Ising triangular prism of six spins with a uniform cavity mode

With Pauli matrices X, Y, Z, and no cut-off on the quanta, whose energy is the unit,
H = h + a†a + gV(a + a†), g = 0.2,
h = X₁ + X₂ + X₃ + X₄ + X₅ + X₆ − 0.25(Z₁Z₂ + Z₁Z₃ + Z₁Z₄ + Z₂Z₃ + Z₂Z₅ + Z₃Z₆ + Z₄Z₅ + Z₄Z₆ + Z₅Z₆),
V = Z₁ + Z₂ + Z₃ + Z₄ + Z₅ + Z₆.
Enclose the lowest energy E.

Bounds are rounded outwards (lower ones down, upper ones up). Gaps come from the printed numbers.

h has the lowest level −6.160. With |A|² = A†A, dropping |a + gV|² leaves h − 0.04V² ≥ −6.624, where
V² = 6 + 2(Z₁Z₂ + Z₁Z₃ + Z₁Z₄ + Z₁Z₅ + Z₁Z₆ + Z₂Z₃ + Z₂Z₄ + Z₂Z₅ + Z₂Z₆ + Z₃Z₄ + Z₃Z₅ + Z₃Z₆ + Z₄Z₅ + Z₄Z₆ + Z₅Z₆).
The bound ignores the commutators
C = [h, V] = −2i(Y₁ + Y₂ + Y₃ + Y₄ + Y₅ + Y₆),
D = [V, C] = −4(X₁ + X₂ + X₃ + X₄ + X₅ + X₆),
C†C = 24 + 8(Y₁Y₂ + Y₁Y₃ + Y₁Y₄ + Y₁Y₅ + Y₁Y₆ + Y₂Y₃ + Y₂Y₄ + Y₂Y₅ + Y₂Y₆ + Y₃Y₄ + Y₃Y₅ + Y₃Y₆ + Y₄Y₅ + Y₄Y₆ + Y₅Y₆).

Eigenstates have ⟨[H, Va]⟩ = ⟨(C − V)a − gV²⟩ = 0. Adding cg times this and its adjoint turns the square into |a + g(1 − c)V − gcC|², and leaves h − g²[(1 + c²)V² − c(1 − c)D + c²C†C]. Its lowest level, a lower bound on E for any c, is at least −6.535 at c = 0.15, −6.524 at 0.2, −6.521 at 0.25, −6.528 at 0.3 and −6.570 at 0.4 (near the best of eleven values tried, 20 ms in all). For c = 0.25 the operator is
h − 0.0425V² + 0.0075D − 0.0025C†C = −0.315 + 0.97(X₁ + X₂ + X₃ + X₄ + X₅ + X₆) − 0.02(Y₁Y₂ + Y₁Y₃ + Y₁Y₄ + Y₁Y₅ + Y₁Y₆ + Y₂Y₃ + Y₂Y₄ + Y₂Y₅ + Y₂Y₆ + Y₃Y₄ + Y₃Y₅ + Y₃Y₆ + Y₄Y₅ + Y₄Y₆ + Y₅Y₆) − 0.335(Z₁Z₂ + Z₁Z₃ + Z₁Z₄ + Z₂Z₃ + Z₂Z₅ + Z₃Z₆ + Z₄Z₅ + Z₄Z₆ + Z₅Z₆) − 0.085(Z₁Z₅ + Z₁Z₆ + Z₂Z₄ + Z₂Z₆ + Z₃Z₄ + Z₃Z₅).

The adiabatic bound works with the coordinate q = (a + a†)/2 instead. The zero-point energy of an oscillator of frequency κ gives a†a ≥ (1 − κ²)q² − (1 − κ)/2, and what is left can be minimized at each q. The lowest level of h + 0.4qV is concave in q, so it lies above its chords, and its slope is at most 2.4 in size. At q = 0, ±0.2, …, ±1.4 it is at least −6.16, −6.21, −6.35, −6.558, −6.817, −7.112, −7.434, −7.777. With κ = 0.35 the worst piece is −5.781 − 1.295q + 0.8775q² − 0.325, at q ≈ 0.738, so E ≥ −6.584. A finer and wider grid gives −6.581 at κ = 0.35, and a coherent state at q = 0.6 gives E ≤ −6.197.

Ritz gives −6.332 with 1 quantum, −6.382 with 2, −6.4020 with 4 and −6.4030986 with 8. From below, E ≥ x if every 64×64 pivot Fₙ = h + n − x − (n + 1)g²VFₙ₊₁⁻¹V is positive, where a completed square shows Fₙ ≥ n/2 for large n. With that and Ritz at 18 quanta, E is in [−6.4030992, −6.4030991] (0.1 s). Relative to the shift from h's level (≈ 0.243) the gaps are 91% (square), 49% (commutator) and 73% (adiabatic).

uncertified means | h | V² | D | C†C
lowest level at c = 0 | −6.06 | 13.99 | 21.64 | 9.20
at c = 0.25 | −6.04 | 14.66 | 21.34 | 8.89
Ritz state, with ⟨a†a⟩ ≈ 0.24 | −5.94 | 13.77 | 21.22 | 15.07

As g varies, with the lower bounds on the left:
g | square | commutator (c) | adiabatic (κ) | E | coherent state
0.05 | −6.185 | −6.177 (0.25) | −6.180 (0.96) | [−6.171, −6.170] | −6.159
0.1 | −6.261 | −6.232 (0.25) | −6.247 (0.85) | [−6.207, −6.206] | −6.159
0.15 | −6.399 | −6.337 (0.25) | −6.365 (0.65) | [−6.276, −6.275] | −6.159
0.2 | −6.624 | −6.521 (0.25) | −6.581 (0.35) | [−6.404, −6.403] | −6.197
0.3 | −7.517 | −7.389 (0.15) | −7.611 (0.1) | [−7.200, −7.199] | −7.137
0.4 | −9.352 | −9.269 (0.1) | −9.623 (0.05) | [−9.160, −9.159] | −9.134